An electron around a charged core in a ring with Robin walls: local-energy bounds

In effective atomic units, H = −½∇² − 1/r acts in the 2D continuum region 3 < r < 12, with ∂ψ/∂r = 0.25ψ at r = 3 and ∂ψ/∂r = 0 at r = 12. States go as e^(imφ). Bound E, the second level with m = −2, from both sides. Levels are counted within that sector.

Bounds, including intermediate ones, are rounded outwards (lower ones down, upper ones up). Gaps and shortfalls come from the printed numbers.

Since −1/r ≥ −1/3, and the second level without it is at least 0.1503, E ≥ −0.1831.

Put r = 3 + 9x and write the radial function as f(x). On 0 < x < 1,
  Hf = [−(1 + 6x + 9x²)f″ − (3 + 9x)f′ − (18 + 162x)f]/(162 + 972x + 1458x²).
The boundary conditions are f′(0) = (9/4)f(0) and f′(1) = 0. Any such f with one simple node and a bounded local energy e = Hf/f is the second eigenfunction of H − e, with eigenvalue 0, so E lies between the extremes of e. The node is put at x = 6/11. For e to stay finite, f needs f″(6/11) = −(33/29)f′(6/11).

The simplest choice is f = 763128 + 1717038x − 10685457x² + 10892288x³ − 3255747x⁴ = (6 − 11x)(127188 + 519351x − 828766x² + 295977x³). Then e = (68986 − 1068033x − 6186657x² + 14385303x³ − 7991379x⁴)/(3434076 + 34626933x + 92664864x² − 66420x³ − 153441864x⁴ + 71922411x⁵), which is least near x = 0.30 and greatest at x = 0, so −0.0230 ≤ E ≤ 0.0201.

Degree 6 allows:
  f = (6 − 11x)(108 + 441x − 546x² − 165x³ + 384x⁴ − 122x⁵) = 648 + 1458x − 8127x² + 5016x³ + 4119x⁴ − 4956x⁵ + 1342x⁶,
  f′ = 1458 − 16254x + 15048x² + 16476x³ − 24780x⁴ + 8052x⁵,
  f″ = −16254 + 30096x + 49428x² − 99120x³ + 40260x⁴,
  (162 + 972x + 1458x²)·Hf = 216 − 28152x − 72486x² + 573114x³ − 851070x⁴ + 271314x⁵ + 343908x⁶ − 217404x⁷,
  e = (6 − 771x − 3427x² + 9637x³ − 5973x⁴ − 3414x⁵ + 3294x⁶)/(2916 + 29403x + 82944x² + 14256x³ − 149040x⁴ + 18819x⁵ + 73548x⁶ − 29646x⁷).
Expand both polynomials in x^j(1 − x)^(7 − j):
j | numerator | denominator | ratio
0 | 6 | 2916 | 0.0021
1 | −729 | 49815 | −0.0146
2 | −7927 | 320598 | −0.0247
3 | −18853 | 972081 | −0.0194
4 | −16905 | 1427544 | −0.0118
5 | −9220 | 988956 | −0.0093
6 | −4624 | 332640 | −0.0139
7 | −648 | 43200 | −0.0150
The denominators are positive, so f has no other zero and e is a weighted mean of the ratios. Rows 2 and 0, rounded outwards, prove −0.0248 ≤ E ≤ 0.0021. Subdivision sharpens that to −0.0184 ≤ E ≤ 0.0021, with e least near x = 0.23.

Degree 7 does better:
  f = (6 − 11x)(288 + 1176x − 1096x² − 1688x³ + 2742x⁴ − 1389x⁵ + 242x⁶) = 1728 + 3888x − 19512x² + 1928x³ + 35020x⁴ − 38496x⁵ + 16731x⁶ − 2662x⁷,
  f′ = 3888 − 39024x + 5784x² + 140080x³ − 192480x⁴ + 100386x⁵ − 18634x⁶,
  f″ = −39024 + 11568x + 420240x² − 769920x³ + 501930x⁴ − 111804x⁵,
  (162 + 972x + 1458x²)·Hf = −3744 − 45264x − 83208x² + 798312x³ − 1290546x⁴ + 480354x⁵ + 1241076x⁶ − 1488564x⁷ + 431244x⁸,
  e = (−104 − 1448x − 4966x² + 13071x³ − 11885x⁴ − 8446x⁵ + 18990x⁶ − 6534x⁷)/(7776 + 78408x + 230904x² + 62640x³ − 465750x⁴ − 3483x⁵ + 447822x⁶ − 298323x⁷ + 58806x⁸).
Expand both polynomials in x^j(1 − x)^(8 − j):
j | numerator | denominator | ratio
0 | −104 | 7776 | −0.01337
1 | −2280 | 140616 | −0.01621
2 | −18014 | 997488 | −0.01806
3 | −52957 | 3530088 | −0.01500
4 | −78980 | 6599610 | −0.01197
5 | −81100 | 6557733 | −0.01237
6 | −54758 | 3597129 | −0.01522
7 | −16841 | 1033560 | −0.01629
8 | −1322 | 118800 | −0.01113
Rows 2 and 8, rounded outwards, prove −0.01806 ≤ E ≤ −0.01112. Subdivision sharpens that to −0.01605 ≤ E ≤ −0.01112, with e least near x = 0.12.

The next level in the sector is Δ ≈ 0.191 higher. Polynomials that share a numerical solution's node, near x = 0.5428, are fitted to flatten e about its energy. Checked exactly, they give:
degree | lower | upper | gap/Δ | seconds
6 | −0.0160 | −0.0111 | 0.026 | 0.01
8 | −0.01451 | −0.01431 | 0.0010 | 0.02
10 | −0.014434 | −0.014380 | 2.8e-4 | 0.02
12 | −0.0144103 | −0.0144010 | 4.9e-5 | 0.03
15 | −0.01440582 | −0.01440522 | 3.1e-6 | 0.06
18 | −0.014405531 | −0.014405495 | 1.9e-7 | 0.07

At E ≈ −0.01441 the eigenfunction's series begins 1 + 2.25x − 11.2x² − 0.292x³ + 23.4x⁴ − 11.4x⁵, and f/1728 begins 1 + 2.25x − 11.3x² + 1.12x³ + 20.3x⁴ − 22.3x⁵. The printed f of degree 7 has ⟨r⟩ ≈ 7.715, against 7.736 for the eigenfunction (both uncertified). Its bounds are 0.026 Δ apart, while its mean energy is only 7.0e-6 Δ below E (from unrounded values). With the node held at 6/11, the fit of degree 18 gives only −0.0155 ≤ E ≤ −0.0133, a gap of 0.012 Δ. The comparison bound falls short of the best upper bound by 0.88 Δ (potential's minimum).

Local-energy bounds on the same level as the outer wall moves:
outer wall's r | lower | upper
9.3 | 0.05499 | 0.05500
11.1 | 0.00065 | 0.00066
12 | −0.01441 | −0.01440
14.7 | −0.03748 | −0.03747
The level crosses zero between r = 11.1 and 12.